Bound states of a network with one attractive vertex and four leads

The wires are BE, CF, FG of length 1; AB, AC, AD, DG, EH, GH of length 2. Half-infinite leads start at B and H (three of them). A continuous ψ has the energy ∫ψ′² + Σαψ(vertex)², with α = −1 at A; α = 0 at B and G; α = 1 at F and H; α = 2 at D; α = 3 at C and E. Count the levels λ = −κ² below the continuum, and bound them.

Bounds on λ and κ are rounded outwards (lower ones down, upper ones up).

For given vertex values, named after the vertices, the least energy is approached with ψ linear on the wires and nearly constant on the leads:

A²/2 + 3B²/2 + 9C²/2 + 3D² + 9E²/2 + 3F² + 2G² + 2H² − AB − AC − AD − 2BE − 2CF − DG − EH − 2FG − GH
= (3/2)(B − A/3 − 2E/3)² + (9/2)(C − A/9 − 2F/9)² + 3(D − A/6 − G/6)² + (23/6)(E − 2A/23 − 3H/23)² + (25/9)(F − A/25 − 9G/25)² + (1111/6900)(A − 851G/1111 − 300H/1111)² + (3249/2222)(G − 395H/1083)² + (624/361)H².

No square is negative, so nothing lies below zero.

Cutting every wire at its midpoint lowers all levels, and forcing ψ = 0 at a vertex's neighbours raises the lowest. Either way, each attractive vertex is left at the centre of a star, whose κ solves one equation.

vertex | cut star | pinned star
A | κ[3 tanh(κ)] = 1, κ ≤ 0.612 | unbound: Σ1/ℓ = 3/2 ≥ 1

So the stars only exclude levels below −0.375.

With R the inverse of the zero-energy form's matrix, changing one α by −1/Rᵥᵥ makes that form singular, and a level passes through zero.

vertex | α | Rᵥᵥ | the count becomes
A | −1 | 6.787 | 1 for α < about −1.15
B | 0 | 1.848 | 1 for α < about −0.541
C | 3 | 0.3549 | 1 for α < about 0.182
D | 2 | 361/624 | 1 for α < 98/361 ≈ 0.271
E | 3 | 0.32924 | 1 for α < about −0.0373
F | 1 | 685/1404 | 1 for α < −719/685 ≈ −1.05
G | 0 | 0.7609 | 1 for α < about −1.31
H | 1 | 361/624 | 1 for α < −263/361 ≈ −0.729